²⁶Al in the d5/2–s1/2–d3/2 shell model with pairing and quadrupole forces, spin 2

²⁶Al is modelled as five protons and five neutrons outside an inert ¹⁶O core, in the finite basis of the orbits 0d5/2, 1s1/2 and 0d3/2 at ε = 0, 0.9 and 5.1 MeV. They interact only through isovector pairing of time-reversed states, with G = 0.8 MeV (so that a J = 0 pair in one orbit gains (j + ½)G), and the force −0.2 MeV·(r₁r₂/b²)² P₂(cos θ₁₂) between distinct nucleons, for oscillator orbitals of length b. Bound E, the lowest of the 10,286 levels with spin I = 2.

Bounds are rounded outwards (lower ones down, upper ones up). Gaps come from the printed numbers.

Diagonal elements of the interaction V, in MeV:
d5/2–d5/2, J = 0…5: −2.96, −0.37, −0.06, 0.23, 0.28, −0.20
d5/2–s1/2, J = 2, 3: 0.08, −0.40 (T = 0) and −0.08, 0.40 (T = 1)
d5/2–d3/2, J = 1…4: −0.43, 0.15, 0.22, −0.20 (T = 0) and −0.35, −0.04, 0.40, −0.08 (T = 1)
s1/2–s1/2, J = 0, 1: −0.80, 0
s1/2–d3/2, J = 1, 2: −0.40, −0.08 (T = 0) and 0.40, 0.08 (T = 1)
d3/2–d3/2, J = 0…3: −2.09, −0.10, 0.29, −0.10
Between J = 0 pairs in d5/2, s1/2, d3/2, V ≈ [−2.96, −2.08, −2.13; −2.08, −0.80, −1.70; −2.13, −1.70, −2.09].

Average over all determinants of protons (d5/2)⁵, neutrons (d5/2)⁵. Pair counts times means of the unrounded V, isospin 0 then 1, are (175/12)·(−0.080) + (365/12)·(−0.048) for d5/2–d5/2. With Σε = 0, this centroid, taken without regard to spin, is −2.63.

H is the sum over 45 pairs of V + (ε₁ + ε₂)/9, whose lowest eigenvalues, with their (J, T), are at least −5.708 (0, 1), −1.011 (1, 0), −0.800 (3, 0) and −0.664 (2, 1). So E ≥ 45·(−5.708) ≥ −256.86. By Yang's bound one pair state holds at most 10·16/(2·24) = 10/3 pairs, so filling the multiplets gives E ≥ 10·(−5.708) + 10·(−1.011) + (70/3)·(−0.800) + (5/3)·(−0.664) ≥ −86.97.

Minimizing ⟨H⟩ over two-body density matrices that obey necessary conditions gives a lower bound. Coupled to good angular momentum, the matrix has 63 entries, with ⟨I²⟩ = 6 (which fixes the spin only on average). D, Q and G require ⟨O†O⟩ ≥ 0 for O = aa, a†a† and a†a, and T1 and T2 require ⟨O†O + OO†⟩ ≥ 0 for a†a†a† and a†a†a, in blocks labelled by the rank and isospin of O. Where a row's optimum clearly violates a block not yet imposed, one is named.
conditions | blocks, largest size | E ≥ | gap | violated eigenvalue | time
D | 10, 5 | −161.12 | 2220% | G(1, 0): −5.1 | 30 ms
DQ | 20, 5 | −160.12 | 2206% | G(1, 0): −4.0 | 60 ms
DG | 22, 8 | −21.46 | 176% | Q(3, 0): −0.063 | 70 ms
DQG | 32, 8 | −21.29 | 173% | T1(1/2, 1/2): −0.26 | 80 ms
+T1 | 45, 22 | −18.53 | 133% | T2(3/2, 1/2): −0.086 | 0.1 s
+T2 | 60, 66 | −15.34 | 86% | – | 0.8 s
From above, diagonalization (60,170 states, 6 s) gives −9.46. So −15.34 ≤ E ≤ −9.46 MeV, with the lower bound from the +T2 row, whose own certificate isn't printed. Gaps to that upper bound are shares of 6.83 MeV, the trial state's gain below the centroid.

In the trial state, the DQG certificate's squares make up its gap of 11.83 MeV (G 80%, D 17%, Q 3%). Of its 12 G blocks, these matter most. Listed, from unrounded values, are the lowest eigenvalue at the DQ optimum, the MeV lost if the block is dropped, its squares' value in the trial state, and the main transitions in its leading square.
block | eigenvalue | loss | value | transitions
(0, 1) | −1.69 | 9.2 | 1.33 | 47% d5/2→d5/2, 34% d3/2→d3/2, 19% s1/2→s1/2
(3, 0) | −2.28 | 6.3 | 1.76 | 34% s1/2→d5/2, 27% d5/2→s1/2, 24% d5/2→d5/2
(1, 0) | −4.00 | 4.7 | 0.87 | 46% d3/2→d5/2, 32% d3/2→d3/2, 11% s1/2→s1/2
(2, 0) | −2.83 | 2.8 | 1.44 | 45% d3/2→d5/2, 20% d3/2→s1/2, 12% s1/2→d3/2
(1, 1) | −2.05 | 1.1 | 0.83 | 59% d3/2→d5/2, 14% s1/2→s1/2, 12% d5/2→d5/2
(4, 0) | −1.61 | 0.74 | 0.36 | 88% d3/2→d5/2, 10% d5/2→d3/2
(5, 0) | −1.22 | 0.39 | 0.89 | 100% d5/2→d5/2
(2, 1) | −0.70 | 0.33 | 1.19 | 37% d3/2→s1/2, 36% s1/2→d5/2, 11% d5/2→d5/2

The orbits' occupations (uncertified), and the number of pairs in the fullest J = 0 isotriplet:
optimum | d5/2 | s1/2 | d3/2 | pairs
DQ | 5.98 | 2.00 | 2.02 | 28.43
DQG | 6.45 | 1.92 | 1.62 | 3.96
+T1 | 7.12 | 1.84 | 1.04 | 3.88
+T2 | 7.61 | 1.59 | 0.80 | 3.52
diagonalization | 7.57 | 1.82 | 0.61 | 2.55

With ⟨H⟩ ≤ −9.46 added, the last rung proves that the lowest state has, on average, 4.62 to 9.77 nucleons in d5/2, 0.01 to 3.88 in s1/2 and 0.00 to 2.96 in d3/2. So d5/2 holds at least 0.23 fewer than the 10 of simple filling.